The low levels of Li₃H₂¹⁰⁺ as a piece of the body-centred cubic lattice

Nuclei 1–5, of charges 3, 1, 3, 1, 3, are fixed at (0,2,0), (1,1,1), (2,0,0), (2,2,0) and (2,2,2), in units of 0.8/√3. An electron in ℝ³, at distances r₁, …, r₅ from them, has H = −½Δ − 3/r₁ − 1/r₂ − 3/r₃ − 1/r₄ − 3/r₅ in atomic units. Which levels lie below −5.28125, and in what order?

Bounds are rounded outwards (lower ones down, upper ones up). Gaps come from the printed bounds.

The point group C₃v makes the sites within {1,3,5} equivalent. Its 3 symmetry sectors are named here by a function that belongs to each, about the centroid, (s) being the invariant one; (x−y) is 2-fold. The second level of (s) is called 2(s). One s orbital on each of the 5 sites spans 3×(s) and (x−y).

The table gives the distances Rᵢⱼ and, from their unrounded values, the potential of the other charges Zⱼ and ⟨H⟩ (rounded up) in each nucleus's own 1s orbital.
site | to 1 | to 2 | to 3 | to 4 | to 5 | Σ Zⱼ/Rᵢⱼ | 1s energy
1 | 0 | 0.8 | 1.31 | 0.924 | 1.31 | 6.93 | −11.3
2 | 0.8 | 0 | 0.8 | 0.8 | 0.8 | 12.5 | −8.45
4 | 0.924 | 0.8 | 0.924 | 0 | 0.924 | 11.0 | −8.08

By Birman–Schwinger, the levels below −(3.25)²/2 are as many as the eigenvalues above 3.25 of Σ ZᵢPᵢₙ/n, where Zᵢ is site i's charge and Pᵢₙ projects on its shell n of Sturmians (hydrogen orbitals with exponent 3.25) in the inner product of −½Δ + 5.28125. Past shell N, replacing 1/n by 0 can only lower that count, and by 1/(N+1) only raise it. The larger count is finite once 11/(N+1) < 3.25, from N = 3 on. Interval arithmetic gives these numbers of levels in each sector, and of states in all:
N | (s) | (x−y) | others | states | time
2 | ≥1 | ≥1 | ≥0 | ≥3 | 10 ms
3 | 2–5 | 1–5 | 0–1 | 4–16 | 30 ms
4 | 3–4 | 1–4 | 0 | 5–12 | 40 ms
6 | 4 | 3 | 0 | 10 | 60 ms
So exactly 10 states, not counting spin, lie below −5.28125.

Moving the exponent from 3.25 until a count changes encloses each level E.
level | N=4 (0.2 s) | N=8 (0.6 s) | N=12 (4.6 s) | functions | last gap/(−E)
1(s) | [−13.34, −12.53] | [−13.04, −12.91] | [−13.006, −12.966] | 664 | 0.3%
2(s) | [−8.3, −7.8] | [−8.161, −8.144] | [−8.1561, −8.1506] | 664 | 0.07%
3(s) | [−8.10, −5.93] | [−7.36, −7.15] | [−7.298, −7.230] | 664 | 0.9%
4(s) | [−6.27, −4.97] | [−5.92, −5.79] | [−5.884, −5.843] | 664 | 0.7%
1(x−y) | [−11.7, −9.5] | [−10.99, −10.71] | [−10.916, −10.823] | 1078 | 0.9%
2(x−y) | [−6.85, −5.16] | [−6.503, −6.413] | [−6.479, −6.449] | 1078 | 0.5%
3(x−y) | [−5.75, −4.70] | [−5.587, −5.562] | [−5.5819, −5.5772] | 1078 | 0.08%
Of 12 pairs of levels in different sectors, these columns order 9, 12 and 12. N = 12 proves 1(s) < 1(x−y) < 2(s) < 3(s) < 2(x−y) < 4(s) < 3(x−y).

The first excitation, to 1(x−y), costs between 2.05 and 2.19.

With all lengths times 2, N = 12 gives 1(s) in [−8.24, −7.97], 1(x−y) in [−8.12, −7.80], 2(s) in [−6.26, −6.12], 3(s) in [−5.3890, −5.3809], 2(x−y) in [−4.879, −4.828], 4(s) in [−4.135, −4.100] and 3(x−y) in [−4.249, −4.234]. So on the way 4(s) crosses 3(x−y).